7 repelling beads joined by 10 springs into two beads bridged by strands of 2, 2, 2, 2 and 2 springs

Classical beads a to g move in three dimensions. Each of the springs ab, ad, ae, af, ag, bc, cd, ce, cf, cg has the energy r²/2, and each of the 21 pairs of beads adds 1/r², r being their distance. Springs can cross. Enclose the lowest energy E₀.

Bounds are rounded outwards (lower ones down, upper ones up), the best c down, and energies in other dimensions up. Unless stated otherwise, gaps come from the printed bounds.

For any w > 0, 1/r² ≥ m(w) − wr²/2 with m = √(2w), and equality at w = 2/r⁴. Giving each pair a weight w leaves Σ m(w) plus a quadratic form in the positions, with the matrix Ω = L − L(w), where L is the springs' graph Laplacian and L(w) that of the weights. So Ω ⪰ 0 proves E₀ ≥ Σ m(w).

Equal weights. The degrees are 5, 2, 5, 2, 2, 2, 2, and det(λ − L) = λ(λ − 2)⁴(λ − 5)(λ − 7). Its lowest nonzero root, 2, must cover the eigenvalue 7w of L(w), so w = 0.2857 (rounded down) and E₀ ≥ 15.87.

Paths. There are 10, 11 pairs at graph distances D = 1, 2. Try w = c/D⁴. By Cauchy–Schwarz a pair's r² is at most D times the sum of r² along a shortest path, so it loads each spring there by c/D³, shared equally among such paths. The loads, divided by c, are
ab ad ae af ag bc cd ce cf cg: 1 + (11/5)/8 = 1.275
Loads up to 1 keep Ω ⪰ 0, so c ≈ 0.7843. The unrounded c gives m ≈ 1.2524, 0.3131 and E₀ ≥ 15.96. Testing Ω directly allows c = 0.8648, for 16.76.

Free weights. E is convex in the Gram matrix of the beads, so its minimum in 6 dimensions is easy to find, and its unrounded distances give the best w, here rounded down.
pairs | D | r | w | m | r in 3D
ab ad ae af ag bc cd ce cf cg | 1 | 1.343 | 0.615 | 1.1091 | 1.31–1.42
ac | 2 | 1.201 | 0.961 | 1.3864 | 1.17
bd be bf bg de df dg ef eg fg | 2 | 1.899 | 0.153 | 0.5532 | 1.46–2.36
Ω has the diagonal 0.964, 0.158, 0.964, 0.158, 0.158, 0.158, 0.158, and exact elimination finds only the positive pivots 0.964, 0.004, 0.006, 0.004, 0.003, 0.003. So E₀ ≥ 18.00. Weights of 14 digits (<0.01 s) give 18.02, and with the best of 150 descents in 3D,
18.02 ≤ E₀ ≤ 18.71.

Relative to the upper bound, the gap is 15% with equal weights, 15% with paths, 10% with the best c and 3.7% with free weights. The relaxed optimum spans 5 dimensions (numerically), with Σx² = 1.80, 1.80, 1.80, 1.80, 0.721 along its principal axes. The trial has Σx² = 3.80, 3.80, 0.724. Of the gap, from unrounded values, under 0.1% is the quadratic form Ω, and the tangents lose over 99.9%, led by the rows of bd (95.8%) and ab (3.8%). The best energies found in 1D (30.74) and in 2D (20.08) obey the same bound.